Four particles on a line with contact forces, of masses 3, 3, 3 and 2

In the 1D continuum (ħ = 1), four particles with masses 3, 3, 3 and 2 have
H = p₁²/6 + p₂²/6 + p₃²/6 + p₄²/4 + δ(x₁₃) − 4δ(x₁₄) + δ(x₂₃) − 4δ(x₂₄) − 6δ(x₃₄).
E is the bottom of the spectrum at zero total momentum, with no exchange symmetry imposed. Here xᵢⱼ = xᵢ − xⱼ.

Final and intermediate bounds are rounded outwards (lower ones down, upper ones up). Percentage gaps come from the printed bounds.

1. Pairs. If the momentum k is conjugate to a separation x, the lowest level of ak² − gδ(x) is −g²/(4a). A sum of such terms is at least the sum of their minima, and repulsions can be dropped. If each particle splits its kinetic energy equally among its attractive pairs, they get a = 1/4, 1/4, 1/4, and E ≥ −(2·16/(1/4) + 36/(1/4))/4 = −68.

2. Local energy. The kinks of ψ = exp(−0.3(−5|x₁₃| + 16|x₁₄| − 5|x₂₃| + 16|x₂₄| + 24|x₃₄|)) cancel every δ. With the particles in a given order, ψ decays along each gap at a rate that sums the coefficients across it. Let Q = Σ (change of rate at a particle)²/(its mass). With rates in units of 0.3, Hψ/ψ = −0.045Q. Up to symmetry the orders are
1234: rates 11, 22, 56; Q = 11²/3 + 11²/3 + 34²/3 + 56²/2 = 2034
1243: rates 11, 22, 14; Q = 11²/3 + 11²/3 + 8²/2 + 14²/3 = 178
1324: rates 11, 35, 56; Q = 11²/3 + 24²/3 + 21²/3 + 56²/2 = 5842/3
1342: rates 11, 35, 11; Q = 11²/3 + 24²/3 + 24²/2 + 11²/3 = 1682/3
1423: rates 11, 35, 14; Q = 11²/3 + 24²/2 + 21²/3 + 14²/3 = 1622/3
3124: rates 14, 35, 56; Q = 14²/3 + 21²/3 + 21²/3 + 56²/2 = 5782/3
By Barta's inequality the worst order, 1234, gives E ≥ −0.045·2034 = −91.53.

3. The same ψ as a trial state. An order's weight is its relative multiplicity (1 unless marked) over the product of its rates:
Σ weights = 1/13552 + 1/3388 + 1/21560 + 1/4235 + 1/5390 + 1/27440 ≤ 0.00087344,
Σ weights·Q = 2034/13552 + 178/3388 + (5842/3)/21560 + (1682/3)/4235 + (1622/3)/5390 + (5782/3)/27440 = 3533/5929 ≥ 0.59588,
so E ≤ −0.045·0.59588/0.00087344 ≤ −30.69.

Result: −68 ≤ E ≤ −30.69. Relative to the trial state's total binding, 30.69, the gaps are 122% (equal shares) and 198% (local energy). Orders equivalent to 1234 hold 8.4% of ψ², and those equivalent to 1243, with the largest weight, hold 33.8%.

The same argument bounds each pair of fragments. Their largest Q (0 for one without attraction) add up to one of these values, each shown for one split:
234 and 1: 11²/3 + 29²/3 + 40²/2 = 3362/3
124 and 3: 16²/3 + 16²/3 + 32²/2 = 2048/3
123 and 4: 0
34 and 12: 24²/3 + 24²/2 = 480
24 and 13: 16²/3 + 16²/2 = 640/3
So the break-up threshold is at least −0.045·(3362/3) = −50.43, which is too low for −30.69 to prove binding.

Second case. Four particles with masses 3, 3, 2 and 3 have
H = p₁²/6 + p₂²/6 + p₃²/4 + p₄²/6 − δ(x₁₃) − δ(x₁₄) − δ(x₂₃) − δ(x₂₄) + δ(x₃₄).

1. Pairs. If each particle splits its kinetic energy equally among its attractive pairs, they get a = 5/24, 1/6, 5/24, 1/6, and E ≥ −(2/(5/24) + 2/(1/6))/4 = −5.4.

2. Local energy. The kinks of ψ = exp(−0.3(4|x₁₃| + 5|x₁₄| + 4|x₂₃| + 5|x₂₄| − 4|x₃₄|)) cancel every δ. With rates in units of 0.3, Hψ/ψ = −0.045Q. Up to symmetry the orders are
1234: rates 9, 18, 6; Q = 9²/3 + 9²/3 + 12²/2 + 6²/3 = 138
1243: rates 9, 18, 4; Q = 9²/3 + 9²/3 + 14²/3 + 4²/2 = 382/3
1324: rates 9, 5, 6; Q = 9²/3 + 4²/2 + 1²/3 + 6²/3 = 142/3
1342: rates 9, 5, 9; Q = 9²/3 + 4²/2 + 4²/3 + 9²/3 = 202/3
1423: rates 9, 5, 4; Q = 9²/3 + 4²/3 + 1²/3 + 4²/2 = 122/3
3124: rates 4, 5, 6; Q = 4²/2 + 1²/3 + 1²/3 + 6²/3 = 62/3
By Barta's inequality the worst order, 1234, gives E ≥ −0.045·138 = −6.21.

3. The same ψ as a trial state.
Σ weights = 1/972 + 1/648 + 1/270 + 1/405 + 1/180 + 1/120 = 11/486 ≤ 0.022634,
Σ weights·Q = 138/972 + (382/3)/648 + (142/3)/270 + (202/3)/405 + (122/3)/180 + (62/3)/120 = 262/243 ≥ 1.0781,
so E ≤ −0.045·1.0781/0.022634 ≤ −2.143.

Result: −5.4 ≤ E ≤ −2.143. Relative to the trial state's total binding, 2.143, the gaps are 152% (equal shares) and 190% (local energy). Orders equivalent to 1234 hold 4.5% of ψ², and those equivalent to 3124, with the largest weight, hold 36.8%.

The same argument bounds each pair of fragments. Their largest Q (0 for one without attraction) add up to one of these values, each shown for one split:
234 and 1: 9²/3 + 8²/2 + 1²/3 = 178/3
124 and 3: 5²/3 + 5²/3 + 10²/3 = 50
123 and 4: 4²/3 + 4²/3 + 8²/2 = 128/3
34 and 12: 0
24 and 13: 5²/3 + 5²/3 + 4²/3 + 4²/2 = 30
So the break-up threshold is at least −0.045·(178/3) = −2.67, which is too low for −2.143 to prove binding.